Classical Heisenberg spins on the simple cubic lattice, with J₁, J₃ and J₅

The infinite simple cubic lattice consists of the integer points (x, y, z), with metric R² = x² + y² + z². Each site has a classical unit vector S in three dimensions, and H = Σ J Sᵢ·Sⱼ, counting each pair once, with couplings labelled by symmetry class.

class | R² | example | pairs per site
1 | 1 | (0,0,0) to (1,0,0) | 3
3 | 3 | (0,0,0) to (1,1,1) | 4
5 | 5 | (0,0,0) to (2,1,0) | 12

Bound the ground-state energy per site, E₀, for (J₁, J₃, J₅) = (3, 1, −2), (6, −1, 2), (6, 1, −1) and (−4, 2, 1).

Decimal bounds are rounded outwards (lower ones down, upper ones up). The field that saturates the spins is rounded up, and gaps come from the printed bounds.

The Luttinger–Tisza method relaxes |S| = 1 on every site to ⟨|S|²⟩ = 1 on average. The energy is then a quadratic form in Fourier modes, so E₀ ≥ min λ(k), where λ is Λ = ½ Σ J e^(ik·r), summed over the separations r. Here k·r = ux + vy + wz.
Λ = J₁(cos u + cos v + cos w) + 4J₃ cos u cos v cos w + 2J₅(cos 2u cos v + cos 2u cos w + cos u cos 2v + cos u cos 2w + cos 2v cos w + cos v cos 2w)

Symmetric points of the zone give:
k₁ = (0°, 0°, 0°): 3J₁ + 4J₃ + 12J₅
k₂ = (180°, 0°, 0°): J₁ − 4J₃ + 4J₅
k₃ = (180°, 180°, 0°): 4J₃ − J₁ − 4J₅
k₄ = (180°, 180°, 180°): −3J₁ − 4J₃ − 12J₅

For (3, 1, −2), in terms of each class's mean C = ⟨Sᵢ·Sⱼ⟩, the energy per site is E = 9C₁ + 4C₃ − 24C₅ ≥ −37. A squared sum of the spins a, b, c, … of a cluster is never negative, and averaging it over the cluster's symmetry images constrains these means. Brackets give the classes of its pairs. Elaborate squares can do better than simple ones, but are listed only where they match the best bound from λ.
On the 4-site cluster a (−1,−1,0), b (0,0,0), c (1,0,0), d (0,1,0) [bc, bd in class 1; ab, cd in a further class 2, with R² = 2; ac, ad in 5], ⟨|b + c + d − a|²⟩ = 4 + 4C₁ − 4C₅, so L₁ = 1 + C₁ − C₅ ≥ 0.
On the 5-site cluster a (0,0,0), b (1,0,0), c (2,1,0), d (2,0,1), e (0,1,1) [ab in 1; ae, bc, bd, cd in 2; be in 3; ac, ad, ce, de in 5], L₂ = ⟨|a + b − c − d + e|²⟩ = 5 + 2C₁ + 2C₃ − 8C₅ ≥ 0.
On a (0,−1,0), b (1,0,0), c (2,0,0), d (1,1,0), e (0,0,1) [bc, bd in 1; ab, ae, be, cd in 2; de in 3; ac, ad, ce in 5], L₃ = ⟨|b + c + d − a − e|²⟩ = 5 + 4C₁ − 2C₃ − 6C₅ ≥ 0. So E + 33/2 = (11/4)L₁ + (19/8)L₂ + (3/8)L₃ ≥ 0.
In floating point, λ = −11, −9, 9, 11 at the symmetric points. A numerical search suggests the line k = (180°, q, q). Along it, with t = cos q, λ = −16t³ + 12t² + 6t − 11, which is least at t = −0.1830. The least found is −11.5981, at k = (180°, 100.5°, 100.5°). A grid of N steps along each reciprocal period misses at most B(2π/N)²/8, where B sums bounds on Λ's second derivatives in those phases. With B = 141, the grids N = 8, 64, 8192 (refined only where needed, in interval arithmetic) have the least λ = −11, −11.5950, −11.59808, and so prove E₀ ≥ −21.9, −11.77, −11.5981, in 0.4 s.
Coplanar spins at azimuth k·r on the site at r, with k = (180°, 100.5°, 100.5°), all at polar angle 90° (as whenever none is given), have C = (−0.45482, −0.03321, 0.30716) and E ≤ −11.5980. So −11.5981 ≤ E₀ ≤ −11.5980. Relative to the size of the upper bound, the gaps were 219% (bonds), 42% (squares) and 0.00086% (Luttinger–Tisza, all from the grid and rounding). The lower bound used only ⟨|S|²⟩ = 1, so it holds for every mode. The uniform mode has eigenvalue −11, so at magnetization M, E ≥ −11.5981 + 0.5981M², and a field h ≥ 1.20, which adds −hM, saturates the spins.

For (6, −1, 2), E = 18C₁ − 4C₃ + 24C₅ ≥ −46.
On the tetrahedron a (0,0,0), b (1,0,0), c (0,1,0), d (1,1,1) [ab, ac in 1; bc, bd, cd in 2; ad in 3], ⟨|3a + 2b + 2c − d|²⟩ = 18 + 24C₁ − 6C₃, so L₄ = 3 + 4C₁ − C₃ ≥ 0. So E + 38 = 4L₄ + 2(1 + C₁) + 24(1 + C₅) ≥ 0.
Here λ = 38, 18, −18, −38 at the symmetric points. The least found is −38, at k₄.
Collinear spins with k = (180°, 180°, 180°) have C = (−1, −1, −1) and E = −38. So E₀ = −38. The gaps were 21% (bonds) and 0 (squares).

For (6, 1, −1), E = 18C₁ + 4C₃ − 12C₅ ≥ −34.
On a (0,0,0), b (1,0,0), c (0,1,0), d (0,0,1), e (1,1,1) [ab, ac, ad in 1; bc, bd, be, cd, ce, de in 2; ae in 3], ⟨|2a + b + c + d − e|²⟩ = 8 + 12C₁ − 4C₃, so L₅ = 2 + 3C₁ − C₃ ≥ 0.
On a (2,0,0), b (0,1,0), c (1,1,0), d (0,0,1), e (1,0,1) [bc, de in 1; ac, ae, bd, ce in 2; be, cd in 3; ab, ad in 5], L₆ = ⟨|b + c + d + e − a|²⟩ = 5 + 4C₁ + 4C₃ − 4C₅ ≥ 0. So E + 35/2 = 6L₁ + 2L₅ + (3/2)L₆ ≥ 0.
Here λ = 10, −2, 2, −10 at the symmetric points. A numerical search suggests the line k = (q, q, q). Along it, with t = cos q, λ = −20t³ + 30t, which is least at t = −0.7071. The least found is −14.1421, at k = (135°, 135°, 135°). With B = 90, the grids N = 8, 64, 8192 each have the least λ = −14.1421, and so prove E₀ ≥ −21.1, −14.26, −14.1422, in 0.5 s.
Coplanar spins with k = (135°, 135°, 135°) have C = (−0.70711, −0.35355, 0) and E ≤ −14.1421. So −14.1422 ≤ E₀ ≤ −14.1421. The gaps were 140% (bonds), 24% (squares) and 0.00071% (Luttinger–Tisza, all from the grid and rounding).

For (−4, 2, 1), E = −12C₁ + 8C₃ + 12C₅ ≥ −32.
On the sites of L₅, ⟨|2a − b − c − d + e|²⟩ = 8 − 12C₁ + 4C₃, so L₇ = 2 − 3C₁ + C₃ ≥ 0.
On a (0,−1,0), b (−1,0,0), c (0,0,0), d (1,0,1), e (0,1,1) [ac, bc in 1; ab, cd, ce, de in 2; ad, be in 3; ae, bd in 5], L₈ = ⟨|a + b − c + d + e|²⟩ = 5 − 4C₁ + 4C₃ + 4C₅ ≥ 0.
On the sites of L₃, L₉ = ⟨|a − b + c + d + e|²⟩ = 5 − 4C₁ + 2C₃ + 6C₅ ≥ 0. So E + 68/5 = (4/5)L₇ + (6/5)L₈ + (6/5)L₉ ≥ 0.
Here λ = 8, −8, 8, −8 at the symmetric points. A numerical search suggests the line k = (q, 0, 0). Along it, with t = cos q, λ = 8t² + 8t − 8, which is least at t = −1/2, where it is −10. The least found is −10, at k = (120°, 0°, 0°). With B = 96, the grids N = 8, 64, 8192 have the least λ = −9.6569, −9.9935, −10.0000, and so prove E₀ ≥ −17.1, −10.11, −10.0001, in 0.3 s.
Coplanar spins with k = (120°, 0°, 0°) have C = (1/2, −1/2, 0) and E = −10. So −10.0001 ≤ E₀ ≤ −10. The gaps were 220% (bonds), 36% (squares) and 0.0010% (Luttinger–Tisza, all from the grid and rounding).